Diffusion coefficient of a generalized exclusion process with up to 3 particles a site

Each site of an infinite chain holds 0 to 3 particles. Strings of adjacent sites change at these rates:
10 ⇌ 01: 4 both ways
11 ⇌ 02: 4 both ways
12 ⇌ 03: 4 both ways
20 ⇌ 11: 4 both ways
21 ⇌ 12: 2 both ways
22 ⇌ 13: 1 both ways
30 ⇌ 21: 4 both ways
31 ⇌ 22: 1 both ways
32 ⇌ 23: 4 both ways
In equilibrium the sites are independent, and 0, 1, 2, 3 have probabilities 8/15, 4/15, 2/15, 1/15. Particles are conserved, so there is no gap: if nothing else is conserved, hydrodynamics predicts that a wave of small wave number k relaxes at the rate Dk². Bound the Green–Kubo coefficient D.

Bounds are rounded outwards (lower ones down, upper ones up). Percentages come from the printed bounds, and the one after “at least” is rounded down.

The density is 11/15, and the particle number's variance per site is χ = 194/225. By the Varadhan–Spohn formula, Dχ is the infimum of ΣPc(d + δG)². The sum is over the forward moves, of probability P, rate c and particle displacement d, and δG is the change in any weighted count G of local patterns. G = 0 gives Dχ ≤ (32/225)(4) + (16/225)(4) + (8/225)(4) + (16/225)(4) + (8/225)(2) + (4/225) + (8/225)(4) + (4/225) + (2/225)(4) = 352/225, so D ≤ 176/97.

Upper bounds. Let N count a pattern, with * for any site. Scaling one count optimally removes b²/A, where b = ΣPc·d·δG and A = ΣPc·δG². For G = N(23) − N(32), the flux Pc, in units of 1/50625, splits by (d, δG) as (1, −1): 3216, (1, 0): 71776, (1, 1): 3040, (1, 2): 1168. The distinct gains from a pattern of up to 2 sites that contains no 0, alone or less its mirror image:
G | b | A | D ≤
N(12) | −8/225 | 0.4843 | 1.812
N(13) | 8/1125 | 0.1568 | 1.815
N(23) | 8/375 | 0.08565 | 1.809
N(12) − N(21) | −16/225 | 176/225 | 1.807
N(13) − N(31) | 16/1125 | 0.2955 | 1.814
N(23) − N(32) | 16/375 | 0.2159 | 1.805
Together, N(23) − N(32), N(12) − N(21) and N(13) − N(31) have A = [[10928,5424,−4592], [5424,39600,−4272], [−4592,−4272,14960]]/50625 and b = (16/375, −16/225, 16/1125). The weights −A⁻¹b = (−0.302, 0.121, −0.106) remove b·A⁻¹b, and give D ≤ 1.788.

Lower bounds. Take other reversible rates a, of either sign, on the same moves, such that forward minus backward rates in a window equal h(window less its last site) − h(window less its first). Then ΣPa·δG = 0 for every G, and Cauchy–Schwarz gives Dχ ≥ (ΣPad)²/Σ(Pa²/c).
With each rule padded to 2 sites, take a = 13 for 10→01, 10 for 11→02, 14 for 12→03, 10 for 20→11, 11 for 21→12, 1 for 22→13, 14 for 30→21, 1 for 31→22, 4 for 32→23. Then h = 13[1] + 10[2] + 14[3], where brackets test a pattern. So Dχ ≥ (1064/225)²/(3436/225), and D ≥ 1.698.

Optimizing over all patterns, or all such rates, within a window:
sites | independent choices of a | D ≥ | D ≤ | seconds
2 | 3 | 1.698 | 1.7878 | <0.01
3 | 3 | 1.698 | 1.7856 | 0.06
4 | 24 | 1.7794 | 1.7854 | 1
5 | 78 | 1.7810 | – | 1

So 1.7810 ≤ D ≤ 1.7854, a width of 0.25% of the upper bound. The uncorrelated estimate G = 0 is too high by at least 1.6%. With the same rates at other densities (a on 4 sites, G on 3):
density | bound from G = 0 | D ≥ | D ≤
363/6175 | 3.570 | 3.568 | 3.569
51/259 | 2.864 | 2.855 | 2.857
129/65 | 1.363 | 1.311 | 1.319
2547/935 | 2.074 | 2.057 | 2.060